Ground-state bootstrap of a double well coupled to a harmonic mode

On the whole of ℝ², with ħ = 1, H = p_x² + 0.5p_y² + V and
  V = 0.5(x² − 1)² + (y − x)².
Bound the ground energy E₀ on both sides.

Bounds, including derived ones, are rounded outwards (lower ones down, upper ones up). Widths and growth factors come from the printed numbers, and keep two significant digits.

Expanded, V = 0.5x⁴ − 2xy + y² + 0.5. The ground state is invariant under (x, y) → (−x, −y). The partial derivatives of V are
  V_x = 2x³ − 2y
  V_y = −2x + 2y
Stationarity, ⟨[H, O]⟩ = 0, gives
  O = xp_x: ⟨p_x²⟩ = ⟨x⁴⟩ − ⟨xy⟩
  O = yp_y: ⟨p_y²⟩ = −2⟨xy⟩ + 2⟨y²⟩
  O = 0.5xp_y − yp_x: −2⟨x³y⟩ − ⟨x²⟩ + ⟨xy⟩ + 2⟨y²⟩ = 0
So E₀ = ⟨ε⟩, with ε = 1.5x⁴ − 4xy + 2y² + 0.5.

Every state has ⟨O†O⟩ ≥ 0, and the ground state also has ⟨O†[H, O]⟩ ≥ 0, as O cannot lower its energy. For O = ∂_x + W, with a polynomial W, these are ⟨P⟩ ≥ 0 and ⟨N⟩ ≥ 0, where
  P = 0.5xV_x + W² − W_x, N = ½V_xx − 2WV_x + W_x² + 0.5W_y², and likewise in the other variables, with their own ⟨p²⟩ from above as the first term of P.

From below:
  O = ∂_x + 0.9x − 0.7y: P₁ = x⁴ + 0.81x² − 2.26xy + 0.49y² − 0.9
  O = ∂_y − 0.7x + y: P₂ = 0.49x² − 3.4xy + 3y² − 1
  ε − P₁ − 0.5P₂ = 0.5x⁴ − 1.055x² − 0.04xy + 0.01y² + 1.9
This equals 1.28 + Σ vᵀGv, where the positive pivots of G's Gaussian elimination show that it is a sum of squares:
  v = (x², 1), G = [0.5, −0.5485; −0.5485, 0.62], pivots ≈ 0.50, 0.018
  v = (y, x), G = [0.01, −0.02; −0.02, 0.042], pivots ≈ 0.010, 0.0020
Hence E₀ ≥ 1.28.

Give weight 1 to x and weight 2 to y and each momentum. Both conditions, for all O up to a total weight, and stationarity, for products of two such O, form a semidefinite program in the moments. Its least and greatest ⟨H⟩ bound E₀, and its duals are checked exactly. The width between the bounds is relative to the zero-point energy, E₀ − min V ≈ 1.82.

constraints | free moments | lower | upper | width | seconds
⟨V⟩ with position moments only | 4 | 0 | none | — | 0.01
weight 2, without ⟨O†[H, O]⟩ ≥ 0 | 4 | 1.32 | none | — | 0.02
weight 2 (6 operators) | 4 | 1.32 | 2.09 | 0.42 | 0.02
weight 3 (10 operators) | 8 | 1.798 | 1.95 | 0.084 | 0.04
weight 4 (20 operators) | 13 | 1.81520 | 1.8168 | 8.8×10⁻⁴ | 0.08
weight 5 (30 operators) | 22 | 1.8154199 | 1.815448 | 1.5×10⁻⁵ | 0.2
weight 6 (50 operators) | 29 | 1.81542591 | 1.81542594 | 1.6×10⁻⁸ | 0.6

Trial states give E₀ ≤ 2.05 (Hartree product) and E₀ ≤ 1.81542592 (44 oscillator states a variable). The bootstrap's upper bound passes the first at weight 3.

With constraints left out at weight 4, each bound's distance from the opposite end of the best interval, [1.81542591, 1.81542592], grows by the factor in brackets:

restriction | lower | upper
momenta appear in no product | 1.784 (×140) | 2.07 (×190)
no O above weight 2 mixes variables | 1.8136 (×8.1) | 1.861 (×33)
⟨O†O⟩ only to weight 3 | 1.8132 (×9.9) | 1.855 (×29)
no O of weight 4 acts on x | 1.799 (×73) | 1.92 (×76)
no O of weight 4 acts on y | 1.8133 (×9.4) | 1.837 (×16)

The same constraints bound other means. The further columns are uncertified.

mean of | certified at weight 4 | a loose optimum at weight 2, without ⟨O†[H, O]⟩ ≥ 0 | Hartree product state
x² | [0.6022, 0.6061] | 1.105 | 0.46
y² | [0.5982, 0.6017] | 1.01 | 0.35
xy | [0.3115, 0.3152] | 0.76 | 0 within 10⁻⁴
x⁴ | [0.9106, 0.9156] | 1.222 | 0.56
p_x² | [0.5990, 0.6005] | 0.46 | 0.56

The loose optimum has ⟨x⁴⟩/⟨x²⟩² = 1.00, as if |x| took a single value, while the true ratio is in [2.478, 2.525]. O = 0.43x + y − 0.03x³ has zero mean, ⟨O[H, O]⟩ ≤ 0.6457 and ⟨O²⟩ ≥ 0.9286, so E₁ − E₀ ≤ 0.696 (diagonalization gives 0.688). The harmonic approximation min V + ½Σω, with min V ≈ 0 and ω ≈ 1.12, 3.57, gives 2.345, which is provably too high.